Building Bazley's bound for ¹A₁ and ³B₂ in He₂H³⁺ (isosceles triangle with apex angle 45°, R = 1.25 bohr)

Two electrons move in the continuum around fixed nuclei: He(1) and He(2) are each a distance R from H, at an angle of 45°, where R = 1.25. In atomic units Ĥ = h₁ + h₂ + 1/r₁₂, with h = −∇²/2 − 2/r_He(1) − 1/r_H − 2/r_He(2). Energies omit the nuclear repulsion, 4/0.9567 + 2·2/1.25 ≈ 7.381. The point group is C2v, with He(1) at (0, 0.48, −0.23), H at (0, 0, 0.92) and He(2) at (0, −0.48, −0.23). In each of the sectors ¹A₁ (totally symmetric) and ³B₂ (transforming like y), the levels are E₀ ≤ E₁ ≤ …, with each multiplet counted once. Which configurations carry the lower bound on E₀?

Bounds are rounded outwards (lower ones down, upper ones up). Gaps and percentages come from the printed numbers.

The states of h below −0.58 are counted by the eigenvalues above 1 of its Birman–Schwinger kernel. Expanding that in 1950 Sturmians, with a bound on the rest, shows that eigenvalue number 31 is at most 0.951, so there are only 30: 13×a₁ + 7×b₂ + 7×b₁ + 3×a₂. Gaussian orbitals |i⟩ approximate those, and 3×a₁ + 2×b₂ + 2×b₁ + a₂ more, marked °, allow for correlation. Bounds on their residuals prove h ≥ Σ eᵢ|i⟩⟨i| − 0.58(1 − P), where P projects on all 38. These are the main ones used below, with their radius about the centre of charge, their mean inverse distance from each kind of centre (which shows where they sit) and their e:

orbital | √⟨r²⟩ | ⟨1/r_He(1)⟩ | ⟨1/r_H⟩ | e
1a₁ | 0.768 | 1.73 | 0.90 | −5.361
1b₂ | 1.06 | 1.51 | 0.75 | −3.375
2a₁ | 1.30 | 0.87 | 1.39 | −2.841
3a₁ | 2.0 | 0.70 | 0.52 | −1.971
2b₂ | 2.3 | 0.61 | 0.59 | −1.496
3b₂ | 2.6 | 0.54 | 0.43 | −1.357
7a₁ | 3.9 | 0.37 | 0.31 | −1.012
13a₁ | 6.5 | 0.23 | 0.20 | −0.614
9b₂° | 2.2 | 1.52 | 0.62 | −0.123
16a₁° | 2.7 | 1.23 | 0.62 | 0.060

Without repulsion a configuration has its bare energy, the sum of its e. A state with an electron outside P is only known to lie above −5.361 − 0.58 = −5.941, a ceiling on every bound from these orbitals. Bazley's projection restores part of the repulsion: by Cauchy–Schwarz, 1/r₁₂ is at least the operator that is (Q r₁₂ Q)⁻¹ on a set Q of configurations and 0 elsewhere, so that replacement lowers every level. A bound is set either by an eigenvalue of the matrix inside Q or by something left outside. Q starts from the lowest configuration. Each later step adds the lowest one outside if that holds the bound down, and otherwise the one that gains most at that step. The first few give a certificate: with their bare energies D on a diagonal and a rounded matrix M ≥ Q r₁₂ Q, completing squares in D + M⁻¹ − x leaves as many negative ones as there are eigenvalues below x. That is done with the exact M⁻¹ and shown rounded, without terms under 0.0005, and rounding M and x can leave it a little below the table's row for the same configurations. The conclusions use each table's last row, and not these short certificates.

¹A₁ has 16·17/2 (a₁⊗a₁) + 9·10/2 (b₂⊗b₂) + 9·10/2 (b₁⊗b₁) + 4·5/2 (a₂⊗a₂) = 236 configurations. From above, 256 correlated Gaussians give −9.4630, which leaves 1.2590 to recover from bare (1a₁)².

added to Q | its bare energy | bound set by | E₀ ≥ | recovered
(1a₁)² | −5.361 − 5.361 = −10.722 | Q's matrix | −9.690 | 82.0%
(1b₂)² | −3.375 − 3.375 = −6.750 | Q's matrix | −9.662 | 84.2%
1a₁ 3a₁ | −5.361 − 1.971 = −7.332 | Q's matrix | −9.637 | 86.2%
1a₁ 16a₁° | −5.361 + 0.060 = −5.301 | Q's matrix | −9.624 | 87.2%
1a₁ 7a₁ | −5.361 − 1.012 = −6.373 | Q's matrix | −9.613 | 88.1%
1a₁ 13a₁ | −5.361 − 0.614 = −5.975 | Q's matrix | −9.602 | 89.0%
(2a₁)² | −2.841 − 2.841 = −5.682 | Q's matrix | −9.597 | 89.4%
all 236 |  | Q's matrix | −9.535 | 94.3%

For the first three, with x = −9.638:

rows of M | rows of M⁻¹, to four decimals | diagonal of D + M⁻¹ − x
0.969  −0.206  −0.244 | 1.0976  0.1577  0.1275 | 0.0136
−0.206  1.334  0.123 | 0.1577  0.7767  −0.0293 | 3.6647
−0.244  0.123  1.949 | 0.1275  −0.0293  0.5309 | 2.8369

The quadratic form is about 3.665(v₂ + 0.043v₁ − 0.008v₃)² + 2.837(v₃ + 0.045v₁)² + 0.0010v₁². Outside Q nothing is below 1a₁ 2a₁ at −8.202, so E₀ ≥ −9.638, against the table's −9.637.

³B₂ has 16·9 (a₁⊗b₂) + 9·4 (b₁⊗a₂) = 180 configurations. From above, 256 correlated Gaussians give −7.9241, which leaves 0.8119 to recover from bare 1a₁ 1b₂.

added to Q | its bare energy | bound set by | E₀ ≥ | recovered
1a₁ 1b₂ | −5.361 − 3.375 = −8.736 | Q's matrix | −8.013 | 89.1%
1b₂ 3a₁ | −3.375 − 1.971 = −5.346 | Q's matrix | −8.002 | 90.4%
1a₁ 2b₂ | −5.361 − 1.496 = −6.857 | Q's matrix | −7.997 | 91.0%
1a₁ 9b₂° | −5.361 − 0.123 = −5.484 | Q's matrix | −7.992 | 91.6%
1a₁ 3b₂ | −5.361 − 1.357 = −6.718 | Q's matrix | −7.988 | 92.1%
1b₂ 16a₁° | −3.375 + 0.060 = −3.315 | Q's matrix | −7.984 | 92.6%
1b₂ 7a₁ | −3.375 − 1.012 = −4.387 | Q's matrix | −7.981 | 93.0%
all 180 |  | Q's matrix | −7.942 | 97.8%

For the first three, with x = −7.997:

rows of M | rows of M⁻¹, to four decimals | diagonal of D + M⁻¹ − x
1.383  −0.233  −0.185 | 0.7435  0.0777  0.0553 | 0.0045
−0.233  2.141  0.126 | 0.0777  0.4767  −0.0198 | 3.1277
−0.185  0.126  2.312 | 0.0553  −0.0198  0.4380 | 1.5780

The quadratic form is about 3.128(v₂ + 0.025v₁ − 0.006v₃)² + 1.578(v₃ + 0.035v₁)² + 0.0006v₁². Outside Q nothing is below 1a₁ 3b₂ at −6.718, so E₀ ≥ −7.997.

Taking out of the full Q every configuration with an orbital of one symmetry lowers the bounds by:

orbitals | ¹A₁ | ³B₂
a₁ | 1.187 (to bare (1a₁)²) | 0.794 (to bare 1a₁ 1b₂)
b₂ | 0.048 | 0.794 (to bare 1a₁ 1b₂)
b₁ | 0.016 | 0.004
a₂ | 0.001 | 0.004

The full bounds took 20 s. In the vector that attains each (uncertified), the slack comes from the projected repulsion and from replacing h by e. Those two parts reach from the unrounded bound up to that vector's own true energy, and so need not add up to the gap to the Gaussians' upper bound. That gap is also given relative to the ionization energy (the ion's ground energy, from a separate trial function, less this level's upper bound: −5.359 + 9.463 = 4.104 for ¹A₁, −5.359 + 7.924 = 2.565 for ³B₂).

sector | leading weights | true − projected repulsion | ⟨h₁ + h₂⟩ − bare | gap
¹A₁ | (1a₁)² 0.986, 1a₁ 3a₁ 0.0050, (1b₂)² 0.0034 | 1.2088 − 1.1332 = 0.0756 | 0.0066 | 0.0720 (1.8%)
³B₂ | 1a₁ 1b₂ 0.992, 1a₁ 2b₂ 0.0022, 1a₁ 3b₂ 0.0013 | 0.7859 − 0.7729 = 0.0130 | 0.0063 | 0.0179 (0.70%)